# A lower bound from separate bonds, with squares for the couplings between them: 6 electrons in 5 orbitals of Cr(CO)₂Cl₃⁻

Cr(CO)₂Cl₃⁻, square pyramidal at the metal. Bond lengths in Å: C2–O3 1.15. We keep 6 electrons in 5 atom-centred combinations of RHF/6-31G orbitals, and freeze the other 98. They are 1 = p(C2), 2 = p(O3), 3 = pz(C2), 4 = pz(O3), 5 = dxy(Cr). Only the Coulomb integrals (pp|qq) and the larger exchange integrals (pq|pq) are kept, and the mean field of the others is included in h.

H = Σ h_pq E_pq + ½ Σ (pq|rs) (E_pq E_rs − δ_qr E_ps), where E_pq = a†_p↑ a_q↑ + a†_p↓ a_q↓. It is defined by these rounded integrals, in units of 10 millihartree, with h_pq = h_qp and (pq|rs) = (qp|rs) = (rs|pq). Any others are zero.
h11 = −206, h22 = −279, h33 = −206, h44 = −280, h55 = −178, h12 = −19, h15 = −8, h25 = 2, h34 = −19
(11|11) = 64, (11|22) = 38, (11|33) = 57, (11|44) = 37, (11|55) = 27, (22|22) = 83, (22|33) = 36, (22|44) = 75, (22|55) = 17, (33|33) = 62, (33|44) = 37, (33|55) = 29, (44|44) = 83, (44|55) = 17, (55|55) = 69
(13|13) = 3, (24|24) = 4

Proved bounds are rounded outwards, the gaps between them come from the printed numbers, and a number after “at most” is rounded up. Means, estimates and other approximate numbers below are rounded one at a time, so a list of them can miss its exact total in the last digit, and one that shows as zero may just be small. The bounds and gains that are used to compare choices come from unrounded coefficients, so a proof with rounded ones can differ from them. Choices that are combined are tuned again together, so their gains do not simply add.

The aim is to bound the lowest energy E of 6 electrons from below, while solving nothing larger than two orbitals. Write E12 for E_pq with p = 1 and q = 2, n1 = E11, T12 = E12 + E21, d1 = n1 (n1 − 1)/2 for double occupation, and |X|² = X†X.

An exchange integral K = (pq|pq) contributes −½ K n_p n_q − 2K S_p·S_q + K P_pq to H, where S_p is the spin in orbital p and P_pq = (E_pq² + E_qp²)/2 moves a pair. Between fragments, count its first term as part of the Coulomb repulsion.

## Choosing the fragments

Keep together pairs of orbitals that form bonds in the Hartree–Fock state, and give each fragment the number of electrons that it has there, rounded:
A: orbitals 1 and 2, joined by h12 = −19, with two electrons
B: orbitals 3 and 4, joined by h34 = −19, with two electrons
C: orbital 5, with two electrons
Solving each bond in the mean field of the rest gives occupations near m = (0.6, 1.4, 0.5, 1.5, 2). The potential that these put on each orbital from the other fragments is (137.25, 161.5, 141.7, 158.4, 80). Measure each fragment's excess of electrons Q, and each bond's dipole D, from them:
QA = n1 + n2 − 2, QB = n3 + n4 − 2, QC = n5 − 2
DA = (n1 − n2)/2 + 0.4, DB = (n3 − n4)/2 + 0.5

Then, with the mean field's double counting as the constant,
H = −388.45 + HA + HB + HC + W − 8 T15 + 2 T25 − 6 S1·S3 + 3 P13 − 8 S2·S4 + 4 P24
HA = −68.75 n1 − 117.5 n2 + 64 d1 + 83 d2 + 38 n1 n2 − 19 T12
HB = −64.3 n3 − 121.6 n4 + 62 d3 + 83 d4 + 37 n3 n4 − 19 T34
HC = −98 n5 + 69 d5
W = 50.375 QA QB + 22 QA QC − 9.25 QA DB + 23 QB QC − 8.25 QB DA + 10 QC DA + 12 QC DB + 55.5 DA DB

## A trial state

Each bond's lowest singlet comes from a 3 × 3 matrix. With the electrons created in the order of their orbitals, up before down, the fragments' states are close to
φA = 13|20⟩ + 37|↑↓⟩ − 37|↓↑⟩ + 50|02⟩, with ⟨HA⟩ ≈ −180.41 and ⟨DA²⟩ ≈ 0.31
φB = 11|20⟩ + 33|↑↓⟩ − 33|↓↑⟩ + 50|02⟩, with ⟨HB⟩ ≈ −184.59 and ⟨DB²⟩ ≈ 0.30
φC = |2⟩, with ⟨HC⟩ ≈ −127.00
From the unrounded means, their product Φ has an energy of about −880.46. Mixing in a little of what the couplings do to it, in amounts that are tuned numerically with the whole of H, gives
ψ = (1 − 0.41 DA DB + 0.18 E15 − 0.1 E25) Φ
and summing exactly over its determinants shows that E ≤ −886.11.

## A first bound

Each T lies between −2 and 2, so the hops between fragments contribute at least −20. Each P_pq − 2 S_p·S_q is at least −1, as its two parts act on different occupations, so the exchange contributes at least −7. W has only cross terms, and since 2xy ≥ −x² − y², it becomes a sum of squares once enough of each Q² and D² is added. What is added is subtracted from that fragment's Hamiltonian. The amounts are tuned numerically. A Q² costs nothing so long as the fragment still prefers its own number of electrons, but a D² costs its mean value, so the tuning keeps those small.

Completing squares exactly, with the last Q eliminated, confirms that
W + 37 QA² + 36 QB² + 10.3 QC² + 29.4 DA² + 29.7 DB² ≥ 0.
Subtract from each fragment's Hamiltonian all the terms that were added for it to complete squares, and also μQ, with μ = −18, which changes nothing as the Q add up to zero. Its lowest levels with each number of electrons, rounded down, are then these.

| fragment | 0 | 1 | 2 | 3 | 4 |
| --- | --- | --- | --- | --- | --- |
| A | −188.71 | −182.99 | −190.73 | −180.19 | −190.21 |
| B | −187.43 | −185.29 | −194.74 | −184.49 | −194.23 |
| C | −77.20 | −126.30 | −127.00 | none | none |

Adding the lowest of each gives E ≥ −388.45 − 20 − 7 − 190.73 − 194.74 − 127 = −927.92.

The lower bound is at most 41.81 below the upper bound. Evaluating each nonnegative part in ψ shows where that slack lies.

| part | slack |
| --- | --- |
| the bound on the hops | 14.22 |
| the bound on the exchange | 7.00 |
| the quadratic form | 16.09 |
| fragment A, above its lowest level | 2.63 |
| fragment B, above its lowest level | 1.81 |
| fragment C, above its lowest level | 0.05 |
| rounding of the total and of the rows above | 0.01 |

## What to improve

The couplings lower the energy from Φ to ψ by only about 5.65, as they act at second order, while this bound pays for them at first order. The cure is to use squares whose large part gives zero on Φ.

For the hops, it may help to use each bond's bonding and antibonding orbitals, which are nearly full and nearly empty unless the bond is stretched. Name them after the bond, with a star for antibonding. Before normalizing, simple ones are
A = (3, 4) and A* = (4, −3) on orbitals 1 and 2, with ⟨nA*⟩ ≈ 0.05 in φA
B = (1, 2) and B* = (2, −1) on orbitals 3 and 4, with ⟨nB*⟩ ≈ 0.03 in φB
Between the normalized orbitals, the hops are
−3.2 T(A, 5) − 7.6 T(A*, 5)

With the best coefficients, better squares would gain this much (computed, not proved).

| better squares for | gain |
| --- | --- |
| the hops as they stand | 13.69 |
| the hops in terms of bonding and antibonding orbitals | 13.90 |
| the exchange | 4.87 |
| the dipoles | 14.97 |

Combined with the exchange and the dipoles, the two ways of treating the hops would gain about 30.95 and 31.28 in all, when tuned together. Treat the hops in terms of bonding and antibonding orbitals, the exchange and the dipoles.

Besides rounding, two things can make a proof fall short: its tuning leaves safety margins, and it doesn't split a coupling between two fragments if either unrounded part would be under a fifth of it.

## Squares for the hops that Pauli's principle blocks

A hop τ T between two nearly full orbitals p and q can hardly act. Summing over spin, |α a_p† − τ a_q†|²/α = τ T_pq + α (2 − n_p) + (τ²/α)(2 − n_q), in which both new terms nearly vanish on Φ. Between two nearly empty orbitals, use |α a_p + τ a_q|²/α in the same way. With α tuned, and rounding up,
−3.2 T(A, 5) + 5.03(2 − nA) + 2.04(2 − n5) ≥ 0

## Squares for the charge transfer

Let [Q > 0] and [Q < 0] project on too many and too few electrons in the fragment of orbital p. Removing an electron from p either starts from Q > 0 or ends at Q < 0, so, summing over spin,
|α a_p [Q > 0] + τ a_q|²/α + |α′ a_p† [Q < 0] − τ a_q†|²/α′ = τ T_pq + α n_p [Q > 0] + (τ²/α) n_q + α′ (2 − n_p) [Q < 0] + (τ²/α′)(2 − n_q).
The terms with α and α′ act only on ionized fragments, whose levels have room to come down. A hop's coefficient can be split into a part τ for each of its ends, to use the room in both fragments. With tuned values, and rounding up,
−3 T(A*, 5) + 6.9 nA* [QA > 0] + 1.31 n5 + 7.4(2 − nA*) [QA < 0] + 1.22(2 − n5) ≥ 0
−4.6 T(A*, 5) + 8.76(2 − n5) [QC < 0] + 2.42(2 − nA*) ≥ 0

## Squares for the exchange

The spin S_p of one orbital in a bond turns the bond's singlet into its triplet. So does the anti-Hermitian spin current S_pq − S_qp, where S_pq = ½ a_p† σ a_q with σ the Pauli matrices. A combination Y of the two annihilates the singlet if, apart from its sign, the current's coefficient is the covalent amplitude divided by the sum of the ionic ones. Rounding that gives
Y1 = S1 − 0.59(S12 − S21)
Y3 = S3 − 0.54(S34 − S43)
Y4 = S4 + 0.54(S34 − S43)

For a spin S_r in another fragment, summing over components, |α Y_p + ½ τ S_r|²/α = τ S_p·S_r + α |Y_p|² + (τ²/4α) S_r², and α can grow until an excited level of p's fragment comes down to its ground state. With tuned values, and rounding up,
−3 S1·S3 + 6.7|Y1|² + 0.34 S3² ≥ 0
−3 S1·S3 + 5.4|Y3|² + 0.42 S1² ≥ 0
−8 S2·S4 + 7.21|Y4|² + 2.22 S2² ≥ 0

Removing a pair from orbital p, with b_p = a_p↓ a_p↑, either starts from Q > 0 in its fragment or ends at Q < −1. With brackets for the projectors on these, and e_p = 1 − n_p + d_p for an empty orbital, the squares |α b_p [Q > 0] + τ b_q|²/α + |α′ b_p† [Q < −1] + τ b_q†|²/α′ give, after rounding up,
P13 + d1 [QA > 0] + d3 + 16 e1 [QA < −1] + 0.07 e3 ≥ 0
2 P13 + 2.01 d3 [QB > 0] + 2 d1 + 38 e3 [QB < −1] + 0.11 e1 ≥ 0
2 P24 + 5.4 d2 [QA > 0] + 0.75 d4 + 5.6 e2 [QA < −1] + 0.72 e4 ≥ 0
2 P24 + 5.8 d4 [QB > 0] + 0.69 d2 + 5.8 e4 [QB < −1] + 0.69 e2 ≥ 0

## Squares for the dispersion

Give half of each product of two dipoles to each of its bonds. The terms of W with a dipole are then Σ D V, where the fields are
VA = −8.25 QB + 10 QC + 27.75 DB
VB = −9.25 QA + 12 QC + 27.75 DA
D doesn't vanish on a bond's state φ, but the anti-Hermitian current E_pq − E_qp excites φ in nearly the same way. So R = D + y (E_pq − E_qp) nearly annihilates it, when y minimizes the length of Rφ:
RA = DA − 0.34(E12 − E21), with ⟨|RA|²⟩ ≈ 0.015 in φA
RB = DB − 0.34(E34 − E43), with ⟨|RB|²⟩ ≈ 0.013 in φB
The current drops out of the cross term of the square w |R + V/2w|² = w |R|² + D V + V²/4w, because it commutes with V. That replaces D V by −V²/4w, a polarization energy, and subtracts w |R|² from the bond's Hamiltonian. So w can grow until that brings one of the bond's other levels down to φ. Tuning all the coefficients together gives w = 32.2 for A and w = 32.6 for B. What is left of W is its terms with two Q, which we call W′.

## The improved bound

Completing squares exactly, with the last Q eliminated, confirms that
W′ − VA²/128.8 − VB²/130.4 + 26.5 QA² + 27 QB² + 6 QC² + 10.2 DA² + 9.4 DB² ≥ 0.
Subtract from each fragment's Hamiltonian all the terms that were added for it to complete squares, and also μQ, with μ = −12, which changes nothing as the Q add up to zero. Its lowest levels with each number of electrons, rounded down, are then these.

| fragment | 0 | 1 | 2 | 3 | 4 |
| --- | --- | --- | --- | --- | --- |
| A | −188.89 | −190.15 | −190.57 | −189.88 | −185.18 |
| B | −187.09 | −173.09 | −188.52 | −187.77 | −182.86 |
| C | −72.04 | −129.33 | −129.62 | none | none |

Adding the lowest of each gives E ≥ −388.45 − 190.57 − 188.52 − 129.62 = −897.16.

The lower bound is at most 11.05 below the upper bound. Evaluating each nonnegative part in ψ shows where that slack lies.

| part | slack |
| --- | --- |
| the squares for T(A, 5) | 0.26 |
| the squares for T(A*, 5) | 2.74 |
| the squares for S1·S3 | 0.56 |
| the squares for P13 | 0.24 |
| the squares for S2·S4 | 0.86 |
| the squares for P24 | 1.05 |
| the square with RA | 0.95 |
| the square with RB | 1.01 |
| the quadratic form | 2.97 |
| fragment A, above its lowest level | 0.22 |
| fragment B, above its lowest level | 0.17 |
| fragment C, above its lowest level | 0.02 |

## Result

So −897.16 ≤ E ≤ −886.11 is proved for this Hamiltonian. The window is 11.05 wide (about 111 millihartree). Diagonalizing in floating point gives E ≈ −886.75, which isn't part of the proof.